An organic radical with 12 nuclei, in a field

An electron spin 1/2 has H = 20 Sᶻ + Σ A S·I (model values, MHz) with 2 × ¹H (I = 1/2, A = 5), 9 × ²H (I = 1, A = 2) and 1 × ³¹P (I = 1/2, A = −15). Bound the lowest energy E at M = Sᶻ + Σ Iᶻ = −8, 0 and 5.

Bounds are rounded outwards (lower ones down, upper ones up), and the pieces' minima and the coefficients in Hψ/ψ are rounded down. Gains and percentages come from the printed bounds.

A star of bonds has no sign problem, so by Perron–Frobenius each group's total spin K is maximal in the lowest state, K = (1, 9, 1/2). Give each a piece A S·K + βSᶻ − μm, with m = Sᶻ + Kᶻ. These sum to H − μM if Σβ = 20 + 2μ, and then E ≥ μM + the sum of their minima. Their lower Breit–Rabi levels are −A/4 − μm − ½√(A²(K+½)² + 2Aβm + β²), or AK/2 ± β/2 − μm in the stretched states m = ±(K+½). With μ = 0, β = (15, 5, 0) gives E ≥ −10.688 − 12.290 − 3.750 = −26.728 at every M.

Barta's bound is E ≥ min Hψ/ψ for any ψ > 0, with the off-diagonal elements made negative. View a group as 2K qubits with n up, and take ψ = Π zⁿ. To the diagonal energy, flip-flops add −Σ|A|z(2K − n)/2 with the electron up, and −Σ|A|n/(2z) with it down.

M = −8. The basis state Sᶻ = −1/2, Kᶻ = (1, −8, −1/2) gives E ≤ −(20 + 5×1 − 2×8 + 15×1/2)/2 = −8.25. With μ = −1.3 the minima are:
  A = 5, β = 3.4, at m = −1/2: −1.25 − 0.65 − ½√(7.5² − 17 + 3.4²) ≥ −5.465
  A = 2, β = 16.4, at m = −15/2: −0.5 − 9.75 − ½√(19² − 492 + 16.4²) ≥ −16.123
  A = −15, β = −2.4, at m = −1 (stretched): −3.75 + 1.2 − 1.3 ≥ −3.850
So E ≥ −5.465 − 16.123 − 3.850 + 10.4 = −15.038. With z = (1.24, 0.301, 1), Hψ/ψ is at least:
  electron up, Σn = 2: −16.868 + 5.6n₁ + 1.301n₂, least at (0, 1, 1): −15.567
  electron down, Σn = 3: −2.25 − 4.517n₁ − 4.323n₂, least at (2, 1, 0): −15.607
So E ≥ −15.607 by Barta. Diagonalizing 11 states certifies [−13.0002, −13.0001], with ⟨Kᶻ⟩ ≈ (−0.21, −7.42, −0.23).

M = 0. The basis state Sᶻ = −1/2, Kᶻ = (1, 0, −1/2) gives E ≤ −(20 + 5×1 + 15×1/2)/2 = −16.25. With μ = −0.7 the minima are:
  A = 5, β = 3, at m = 1/2: −1.25 + 0.35 − ½√(7.5² + 15 + 3²) ≥ −5.380
  A = 2, β = 17, at m = −1/2: −0.5 − 0.35 − ½√(19² − 34 + 17²) ≥ −13.260
  A = −15, β = −1.4, at m = 0: 3.75 − ½√(15² + 1.4²) ≥ −3.783
So E ≥ −5.380 − 13.260 − 3.783 = −22.423. With z = (1.94, 1.94, 1), Hψ/ψ is at least:
  electron up, Σn = 10: −49.87 + 7.35n₁ + 2.94n₂, least at (0, 9, 1): −23.41
  electron down, Σn = 11: −2.25 − 3.789n₁ − 1.516n₂, least at (2, 9, 0): −23.472
So E ≥ −23.472 by Barta. Diagonalizing 12 states certifies [−20.6385, −20.6384], with ⟨Kᶻ⟩ ≈ (0.56, 0.16, −0.37).

M = 5. The basis state Sᶻ = −1/2, Kᶻ = (1, 5, −1/2) gives E ≤ −(20 + 5×1 + 2×5 + 15×1/2)/2 = −21.25. With μ = −0.5 the minima are:
  A = 5, β = 6, at m = 1/2: −1.25 + 0.25 − ½√(7.5² + 30 + 6²) ≥ −6.529
  A = 2, β = 14, at m = 9/2: −0.5 + 2.25 − ½√(19² + 252 + 14²) ≥ −12.472
  A = −15, β = −1, at m = 0: 3.75 − ½√(15² + 1²) ≥ −3.767
So E ≥ −6.529 − 12.472 − 3.767 − 2.5 = −25.268. With z = (2.76, 5.17, 1), Hψ/ψ is at least:
  electron up, Σn = 15: −112.11 + 9.4n₁ + 6.17n₂, least at (0, 14, 1): −25.73
  electron down, Σn = 16: −2.25 − 3.406n₁ − 1.194n₂, least at (2, 14, 0): −25.778
So E ≥ −25.778 by Barta. Diagonalizing 12 states certifies [−23.7968, −23.7967], with ⟨Kᶻ⟩ ≈ (0.82, 5.05, −0.44).

Each bound's distance from the upper end of E's enclosure, relative to that end's gain below the basis state. The last two bounds optimize a log ψ that is quadratic in the n's:
M | gain | pieces | Barta | quadratic, lower | quadratic, upper
−8 | 4.7501 | 43% | 55% | −13.039 (0.82%) | −12.9994 (0.015%)
0 | 4.3884 | 41% | 65% | −20.78 (3.2%) | −20.6364 (0.046%)
5 | 2.5467 | 58% | 78% | −23.897 (3.9%) | −23.7932 (0.14%)